Relaxation rate of a birth–death process with stimulated and spontaneous emission

A count n = 0, 1, 2, … rises by one at rate b(n) = (n + 1) (stimulated and spontaneous emission) and falls by one at rate d(n) = 0.2n(n − 1) + n/(n + 4) (pairwise competition + Michaelis–Menten removal). Bound the generator's gap Δ, with no cut-off on n.

Bounds are rounded outwards (lower ones down, upper ones up), and the constant B in Hardy's inequality is rounded up. Percentages come from the printed bounds.

For any observable f, the differences f(n+1) − f(n) decay under a tridiagonal matrix whose row n is −d(n), a(n) = b(n) + d(n+1), −b(n+1). Constants drop out, so its lowest level is Δ. A positive trial vector with successive ratios v(n) gives Chen's Barta-type bound Δ ≥ inf κ(n), κ = a(n) − d(n)/v(n−1) − b(n+1)v(n).
With v = 1, κ = (2n³ + 13n² − 5n − 80)/[5(n + 4)(n + 5)], and runs −0.8, −7/15, −11/105, 19/70, 59/90, 47/45, …. Its least value is at n = 0, and gives no bound.

From π(n+1)/π(n) = b(n)/d(n+1), the equilibrium π runs 0.0046, 0.023, 0.063, 0.12, 0.16, 0.17, 0.16, 0.12, 0.083, 0.049, 0.026, 0.013, 0.0056, 0.0023, …, with median 5. Hardy's inequality gives Δ ≥ 1/(4B), where B is the largest product of a tail's probability and the resistance Σ1/(πb) between it and the median. From the unrounded π, the largest on each side are 0.00458 × 249 for n ≤ 0 and 0.303 × 1.86 for n ≥ 7. So Δ ≥ 1/(4 × 1.15) ≥ 0.217.

To force κ ≥ x, take p(n) = b(n+1)v(n) from the pivots p(n) = a(n) − x − b(n)d(n)/p(n−1):
n | b | d | a | p at x = 0.72, rounded down | at 0.73, up
0 | 1 | 0 | 1.2 | 0.48 | 0.47
1 | 2 | 0.2 | 41/15 | 1.18 | 1.16
2 | 3 | 11/15 | 162/35 | 2.04 | 2.01
3 | 4 | 57/35 | 6.9 | 2.98 | 2.93
4 | 5 | 2.9 | 86/9 | 3.96 | 3.88
5 | 6 | 41/9 | 12.6 | 4.97 | 4.83
6 | 7 | 6.6 | 882/55 | 6.02 | 5.75
7 | 8 | 497/55 | 298/15 | 7.13 | 6.57
8 | 9 | 178/15 | 1566/65 | 8.39 | 7.11
9 | 10 | 981/65 | 201/7 | 10 | 6.76
10 | 11 | 131/7 | 506/15 | 12.4 | 2.56
11 | 12 | 341/15 | 39.15 | – | −68.1
As p(10) ≥ b(11), continue with v = 1. Then κ(11 + j) − 0.72 ≥ (10j³ + 377j² + 4477j + 16180)/[25(j + 15)(j + 16)] ≥ 0, so Δ ≥ 0.72. The pivot −68.1 shows that a finite block has a level at or below 0.73, so Δ ≤ 0.73.

The same two tests, with x optimized:
pivots kept | tail v | Δ ≥ | Δ ≤ | width over the best upper bound | seconds
2 | 1 | none | 0.973 | – | 0.1
5 | 1 | 0.334 | 0.801 | 65% | 0.1
7 | 1 | 0.643 | 0.759 | 16% | 0.1
10 | 1 | 0.7199 | 0.7303 | 1.4% | 0.1
12 | 1 | 0.72347 | 0.7253 | 0.25% | 0.1
15 | 1 | 0.723948 | 0.724024 | 0.010% | 0.1
17 | 1 | 0.723961 | 0.723969 | 0.0011% | 0.1

So 0.723961 ≤ Δ ≤ 0.723969, a width of 0.0011% of the upper bound. Hardy reaches 30% of that bound. The test function n has ⟨b⟩/Var n ≈ 6.44/5.32, about 1.67 times that bound (uncertified).